Keeping one direction of a positive remainder for a quartic double well

(a) A particle on the line has H = −d²/dx² + V with V = 9x⁴ + x³/4 − x² (ħ²/2m = 1). E₀ is its lowest energy. Compare V with a solvable potential, then improve that bound by the Cauchy–Schwarz inequality.
(b) As in (a), with V = 9x⁴ + 9x³ − x².

Bounds are rounded outwards (lower ones down, upper ones up). Percentages come from the rounded numbers as printed.

(a) With the harmonic potential V₀ = 9x², H₀ has levels eₙ = 3(2n + 1). It has φ = e^(−3x²/2) at energy e₀ = 3 and a gap Δ = 6 above it. The remainder P = V − V₀ + 3 is nonnegative,
  V − V₀ + 3 = 9x⁴ + x³/4 − 10x² + 3 = (x − 3/4)²[9(x + 55/72)² + 449/16128] + (507/1792)(x + 17/52)² ≥ 0
and dropping it gives E₀ ≥ 3 − 3 = 0.

Keep instead P ≥ |Pφ⟩⟨Pφ|/⟨P⟩ and H₀ ≥ e₀ + Δ(1 − |φ⟩⟨φ|). Their sum exceeds e₀ by at least the lower eigenvalue δ of a 2 × 2 matrix on the span of φ and Pφ, with trace Δ + ⟨P²⟩/⟨P⟩ and determinant Δ⟨P⟩. Averaging over the normalized φ², x is Gaussian with mean 0 and variance 1/6, so ⟨x²⟩ = 1/6, ⟨x³⟩ = 0, ⟨x⁴⟩ = 1/12, ⟨x⁵⟩ = 0, ⟨x⁶⟩ = 5/72, ⟨x⁷⟩ = 0 and ⟨x⁸⟩ = 35/432. Then
  ⟨P⟩ = ⟨9x⁴ + x³/4 − 10x² + 3⟩ = 3/4 − 5/3 + 3 = 25/12
  ⟨P²⟩ = ⟨81x⁸ + 9x⁷/2 − 2879x⁶/16 − 5x⁵ + 154x⁴ + 3x³/2 − 60x² + 9⟩ = 105/16 − 14395/1152 + 77/6 − 10 + 9 = 6797/1152
  trace = 6 + (6797/1152)/(25/12) = 21197/2400 and determinant = 25/2
so E₀ ≥ δ = 21197/4800 − √((21197/4800)² − 25/2) > 1.770. From above, φ itself gives E₀ ≤ 25/12 < 2.084.

So 1.770 ≤ E₀ ≤ 2.084, a gap of 15% of the zero-point energy (2.06). Numerically (uncertified) E₀ ≈ 2.0271. On the same scale the lower bounds 0.000 and 1.770 miss it by 98% and 12%, and the upper by 2.8%. The projection recovers 87% of what dropping P lost.

(b) With the harmonic potential V₀ = 9x² + 6x, H₀ has levels eₙ = 3(2n + 1) − 1. It has φ = e^(−3(x + 1/3)²/2) at energy e₀ = 2 and a gap Δ = 6 above it. The remainder P = V − V₀ + 9/2 is nonnegative,
  V − V₀ + 9/2 = 9x⁴ + 9x³ − 10x² − 6x + 9/2 = 9(x² + x/2 − 7/10)² + (1/4)(x + 3/5)² + x²/10 ≥ 0
and dropping it gives E₀ ≥ 2 − 9/2 = −5/2.

Averaging over the normalized φ², x is Gaussian with mean −1/3 and variance 1/6, so ⟨x⟩ = −1/3, ⟨x²⟩ = 5/18, ⟨x³⟩ = −11/54, ⟨x⁴⟩ = 67/324, ⟨x⁵⟩ = −199/972, ⟨x⁶⟩ = 1403/5832, ⟨x⁷⟩ = −4985/17496 and ⟨x⁸⟩ = 39433/104976. Then
  ⟨P⟩ = ⟨9x⁴ + 9x³ − 10x² − 6x + 9/2⟩ = 67/36 − 11/6 − 25/9 + 2 + 9/2 = 15/4
  ⟨P²⟩ = ⟨81x⁸ + 162x⁷ − 99x⁶ − 288x⁵ + 73x⁴ + 201x³ − 54x² − 54x + 81/4⟩ = 39433/1296 − 4985/108 − 15433/648 + 1592/27 + 4891/324 − 737/18 − 15 + 18 + 81/4 = 7265/432
  trace = 6 + (7265/432)/(15/4) = 3397/324 and determinant = 45/2
so E₀ ≥ −5/2 + δ = −5/2 + 3397/648 − √((3397/648)² − 45/2) > 0.51. From above, φ itself gives E₀ ≤ −5/2 + 15/4 = 5/4 = 1.25.

So 0.51 ≤ E₀ ≤ 1.25, a gap of 28% of the zero-point energy (2.63). Numerically (uncertified) E₀ ≈ 1.065. On the same scale the lower bounds −2.50 and 0.51 miss it by 136% and 21%, and the upper by 7.0%. The projection recovers 84% of what dropping P lost.